A moment bootstrap for the Kondo lattice model on the square lattice with flux π at n = 1

Spin-½ electrons move on an infinite two-dimensional lattice with sites A and B in each cell. Each site i also has a localized spin ½, labelled i′. Each cell's bonds, with the far end's cell offset in brackets, are of two types:
  α: A–B, B–A(1,0), with t = 1
  β: A–A(0,1), with t = 1; B–B(0,1), with t = −1
Each site has four bonds.

  H = −Σ_bonds t T_ij + Σ_sites J_K S_i·S_i′,

with T_ij = Σ_σ (c†_iσ c_jσ + h.c.), q_i = n_i − 1 and S_i the spin at i. Here J_K = 4. There is n = 1 electron per site, and e is the ground-state energy per site. Which families of operators raise the lower bound on e most?

Bounds on e are rounded outwards (lower ones down, upper ones up). Gaps and percentages come from the rounded bounds.

For any operators O_a, the matrix ⟨O_a† O_b⟩ is positive semidefinite. The expectation values (moments) of a ground state averaged over the symmetries of H, particle–hole included, obey this. So the least energy of all symmetric moments that do, and that have the given density, is a lower bound, which a sum of squares certifies. Symmetries may change signs of c, so within a type a hopping on a bond of opposite t counts with a minus sign. Sites are named by position, so B10 is site B of cell (1,0). The equation of motion
  [c↑(A11), H] = −[c↑(B01) + c↑(A10) + c↑(B11) + c↑(A12)] + 2(S(A11′)·σ c(A11))↑
suggests which O to try, with σ the Pauli matrices.

Positive density matrices on single bonds, kept throughout, give e ≥ −4.6147. At that optimum the amplitudes g = ⟨c†_i↑ c_j↑⟩ around the unprimed orbital of a site have Σg² = 4 × 0.396² ≈ 0.627, above Pauli's limit ⟨n↑⟩(1 − ⟨n↑⟩) = 0.500 × 0.500 ≈ 0.250. Operators are taken from windows: those of radius 0 to 3, counted in bonds, around the site A00 hold 1, 5, 13 and 25 sites. Taking as O every c_i and c†_i in the largest window gives −4.3251. That optimum has Σg² = 4 × 0.2415² ≈ 0.233. The orbital is empty, spin up, spin down or doubly occupied with probabilities 0.080, 0.420, 0.420 and 0.080, for which Cauchy–Schwarz allows 0.420(√0.080 + √0.080)² ≈ 0.134, so no state has these moments. Adding b_iσ = (2n_i,−σ − 1)c_iσ and S_i′ c_i gives −3.4336. With windows of radius 0, 1, 2 and 3 this bound is −4.6147, −3.4386, −3.4339 and −3.4336.

Upper bounds come from trial states. Uncorrelated sites, filled at random so as to minimize just the on-site terms, have energy −3. A Fermi sea among frozen local spins (hardly any net spin) gives e ≤ −2.1844. Separate strips holding 3/4 of the bonds, in matrix-product states of bond dimension 120, give e ≤ −3.2571. A gap is the distance from a lower bound to −3.2571, relative to the energy −3 + 3.2571 = 0.2571 gained over the uncorrelated sites.

Each round now tries every remaining family and keeps the best. One-site operators fill the window of radius 2, and the others that of radius 1, which has 4 bonds. Here a pair i, j is a bond; a triple i, j, k is any three connected sites; l is two bonds from i. Adjoints and all spin components are included, and an index may be primed. A ground state also has ⟨[H, O]⟩ = 0, which is tried for number-conserving O of low degree whose equation needs no new moments. Each entry is the rise of the rounded lower bound, in percent of the distance 0.1765 from −3.4336 to the upper bound, and 0 stands for anything under 0.05.
family | new moments at first | round 1 | round 2 | round 3 | round 4 | round 5 | round 6
{n_i, n_i², S_i S_i′, S_i, c†_i c_j} | 147 | 0 | 0.1 | 0 | 0 | 0.2 | 0.2
{c_i c_i, c_i c_j} | 18 | 0.1 | 0 | 0 | 0 | 0 | 0
q_i c_j | 60 | 0 | 0.6 | 0.2 | 0.3 | kept | kept
S_i c_j | 175 | 39.6 | kept | kept | kept | kept | kept
c†_i c_j c_j | 59 | 0 | 0.6 | 0.1 | 0.1 | 0.2 | 0.3
S_i b_j | 175 | 19.8 | 2.0 | 0.6 | kept | kept | kept
c†_i c_j c_k | 450 | 0 | 0.4 | 0 | 0.3 | 0.9 | kept
c_i c_l | 17 | 0.1 | 0 | 0 | 0 | 0 | 0
q_i c_l | 80 | 0.1 | 0 | 0 | 0 | 0.1 | 0.1
S_i c_l | 211 | 0 | 2.5 | kept | kept | kept | kept
⟨[H, O]⟩ = 0 | 0 | 0 | 0 | 0.1 | 0 | 0 | 0.1
Once S_i c_j is in, the gain from S_i c_l grows from 0% to 2.5%. Once q_i c_j is in, the gain from c†_i c_j c_k grows from 0.3% to 0.9%. Most of what S_i b_j offered in round 1 is also supplied by S_i c_j. Most of what S_i b_j offered in round 2 is also supplied by S_i c_l.

In the ladder each row adds to those above it. The last columns are some uncertified means at one optimum. Sums and limits use their unrounded values.
added | moments | largest matrix | seconds for this solve alone | lower bound | gap | S_i·S_i′ | T_ij on α | T_ij on β | Σg² | its Cauchy–Schwarz limit
bonds only | 48 | 10 | <0.1 | −4.6147 | 528% | −0.362 | 1.583 | 1.583 | 0.627 | 0.225
c_i | 58 | 25 | <0.1 | −4.3251 | 415% | −0.598 | 0.966 | 0.966 | 0.233 | 0.134
{b_i, S_i′ c_i} | 128 | 75 | 0.1 | −3.4336 | 69% | −0.647 | 0.423 | 0.423 | 0.045 | 0.082
S_i c_j | 303 | 91 | 0.3 | −3.3637 | 41% | −0.647 | 0.388 | 0.388 | 0.038 | 0.101
S_i c_l | 517 | 115 | 0.6 | −3.3592 | 40% | −0.650 | 0.380 | 0.380 | 0.036 | 0.099
S_i b_j | 757 | 131 | 1 | −3.3582 | 39% | −0.650 | 0.380 | 0.380 | 0.036 | 0.100
q_i c_j | 841 | 139 | 2 | −3.3576 | 39% | −0.650 | 0.378 | 0.378 | 0.036 | 0.100
c†_i c_j c_k | 1326 | 175 | 4 | −3.3560 | 38% | −0.651 | 0.377 | 0.377 | 0.036 | 0.100
c†_i c_j c_j | 1372 | 183 | 4 | −3.3555 | 38% | −0.651 | 0.376 | 0.376 | 0.035 | 0.100
all the others at once | 1593 | 195 | 7 | −3.3550 | 38% | −0.651 | 0.375 | 0.375 | 0.035 | 0.100
A spin with four neighbours has Σ_j S_i·S_j ≥ −1.5. In the row 'bonds only', the unprimed orbital of a site holds a spin with probability 0.657, which allows −0.986, yet the sum is −1.169. The later rows respect this to 0.01 on that orbital.

From the bound −3.3555 after round 6, leaving out S_i c_j costs 0.0351; {b_i, S_i′ c_i} costs 0.0270; c_i costs 0.0147; c†_i c_j c_k costs 0.0017; q_i c_j costs 0.0013; S_i b_j costs 0.0011; S_i c_l costs 0.0010; c†_i c_j c_j costs 0.0005.

The gap 0.0979 of the best bound splits among the terms of H by the difference of their uncertified means (each T as on the first bond of its type):
term | coefficient per site | mean in the bound | in the best trial state | part of the gap
S_i·S_i′ | 4 | −0.6511 | −0.6826 | −0.1260
T_ij on α bonds | −1 | 0.3753 | 0.1778 | 0.1975
T_ij on β bonds | −1 | 0.3753 | 0.3488 | 0.0265
These approximate parts add up to 0.0980.

Result: −3.3550 ≤ e ≤ −3.2571, a gap of 38%.